The equation of state of the extended Hubbard model on the square bilayer

Spin-½ electrons move on an infinite two-dimensional lattice with sites A and B in each cell. Each cell's bonds, with the far end's cell offset in brackets, are of two types:
  α: A–A(1,0), B–B(1,0), A–A(0,1), B–B(0,1)
  β (between the layers): A–B
Each site has five bonds.

  H = Σ_bonds [−t T_ij + V n_i n_j] + Σ_sites U d_i,

with T_ij = Σ_σ (c†_iσ c_jσ + h.c.), n_i = n_i↑ + n_i↓ and d_i = n_i↑ n_i↓. Here t = 1, V = −0.5 and U = 3. Let e(n) be the ground-state energy per site at n electrons per site. What do bounds on it prove about the chemical potential, the charge gap at n = 1/2 and phase separation?

Bounds are rounded outwards (lower ones down, upper ones up), and the lines' intercepts down. Percentages come from the printed numbers.

Lower bounds come from Anderson's argument. In a symmetry-averaged state equivalent terms have equal means, so one cell of H − μ Σ n_i has the same mean as any cluster operator h with the same total coefficient for each type of term. That mean is at least the lowest level of h over all particle numbers. All sites are equivalent. The coefficients are optimized on the sites A00 B00 A01 A10, and then on A01 B01 A10 A11 B11 A12 A21 B21, there with T_ij and S_i·S_j allowed on further pairs (S_i the spin at i), in 12 s a point. Sites are named by position, so B10 is site B of cell (1,0). Upper bounds are from mean-field states or strips in matrix-product states of bond dimension up to 64. The gap between the two is given relative to the energy that the upper bound gains over uncorrelated sites, filled at random so as to minimize just the on-site terms.

At n = 1/2, with sites numbered from 1 as listed, the coefficients on four sites, at μ = −3.05, round to
  h = −4(T_13 + T_14)/2 − T_12 + 2.95 d_1 + 0.62 d_2 + 2.43(d_3 + d_4)/2 − 2(n_1 n_3 + n_1 n_4)/2 − 0.5 n_1 n_2 + 4.07 n_1 + 2.03(n_3 + n_4)/2.
With 0, 1, 2, … electrons the lowest levels are about 0.00, −0.98, −1.977, −1.971, −1.63, −0.93, 0.21, 3.97, 8.20. The proved minimum gives e ≥ [−1.9769 − 3.05]/2 ≥ −2.514.

The table's other lower bounds, including all those on 8 sites, come from separate certificates that are not shown. Unless stated otherwise, what follows uses the better lower bound in each row. Each certificate holds at every density, as a line of slope μ below e(n).
n | lower bound, 4 sites | lower bound, 8 sites | upper bound | uncorrelated sites | gap | the better bound's line
1/4 | −1.257 | −1.254 | −0.924 | −0.078 | 39% | −0.256 − 3.992n
1/2 | −2.514 | −1.941 | −1.510 | −0.313 | 36% | −0.753 − 2.376n
3/4 | −3.084 | −2.449 | −1.936 | −0.703 | 42% | −1.181 − 1.691n
1 | −3.432 | −2.784 | −2.303 | −1.250 | 46% | −1.784 − n
5/4 | −3.584 | −2.949 | −2.436 | −1.203 | 42% | −2.563 − 0.309n
3/2 | −3.514 | −2.941 | −2.510 | −1.313 | 36% | −3.505 + 0.376n
7/4 | −2.757 | −2.754 | −2.424 | −1.578 | 39% | −5.714 + 1.691n
Exactly, e(0) = 0 and e(2) = −2.

Since e is convex, its slopes on either side of n lie between those of any chords to a lower and a higher density. The best chords give:
  n = 1/4: μ ≥ (−1.254 − 0)/0.25 ≥ −5.02 and μ ≤ (−2.303 + 1.254)/0.75 ≤ −1.39
  n = 1/2: μ ≥ (−1.941 − 0)/0.5 ≥ −3.89 and μ ≤ (−2.303 + 1.941)/0.5 ≤ −0.72
  n = 3/4: μ ≥ (−2.449 + 0.924)/0.5 ≥ −3.05 and μ ≤ (−2.510 + 2.449)/0.75 ≤ −0.08
  n = 1: μ ≥ (−2.784 + 0.924)/0.75 ≥ −2.48 and μ ≤ (−2.424 + 2.784)/0.75 ≤ 0.48
  n = 5/4: μ ≥ (−2.949 + 1.510)/0.75 ≥ −1.92 and μ ≤ (−2.424 + 2.949)/0.5 ≤ 1.05
  n = 3/2: μ ≥ (−2.941 + 2.303)/0.5 ≥ −1.28 and μ ≤ (−2 + 2.941)/0.5 ≤ 1.89
  n = 7/4: μ ≥ (−2.754 + 2.303)/0.75 ≥ −0.61 and μ ≤ (−2 + 2.754)/0.25 ≤ 3.02
The charge gap at n = 1/2, the jump of the slope, is at most −0.72 + 3.89 = 3.17. Chords cannot show that it is positive.

If two densities coexist, e is linear between them. That rules out these pairs, and any that enclose them:
  0 and 3/4: mixed with weights 2/3 and 1/3, they have energy at least −0.817, but e(1/4) ≤ −0.924;
  1/4 and 3/2: mixed with weights 2/5 and 3/5, they have energy at least −2.267, but e(1) ≤ −2.303;
  1/2 and 7/4: mixed with weights 3/5 and 2/5, they have energy at least −2.267, but e(1) ≤ −2.303;
  5/4 and 2: mixed with weights 1/3 and 2/3, they have energy at least −2.317, but e(7/4) ≤ −2.424.

At a given μ the density minimizes e − μn. A line a + sn and a trial value Φ of e − μn then require a + (s − μ)n ≤ Φ.
  At μ = −3 the state with n = 1/4 reaches −0.174, so n ≤ (−0.174 + 1.181)/(−1.691 + 3) ≤ 0.77.
  At μ = −1.5 the state with n = 3/4 reaches −0.811, so n ≥ (−0.811 + 0.256)/(−3.992 + 1.5) ≥ 0.22 and n ≤ (−0.811 + 3.505)/(0.376 + 1.5) ≤ 1.44.
  At μ = −0.5 the state with n = 5/4 reaches −1.811, so n ≥ (−1.811 + 0.753)/(−2.376 + 0.5) ≥ 0.56 and n ≤ (−1.811 + 5.714)/(1.691 + 0.5) ≤ 1.79.
  At μ = 0.5 the state with n = 7/4 reaches −3.299, so n ≥ (−3.299 + 1.784)/(−1 − 0.5) ≥ 1.01.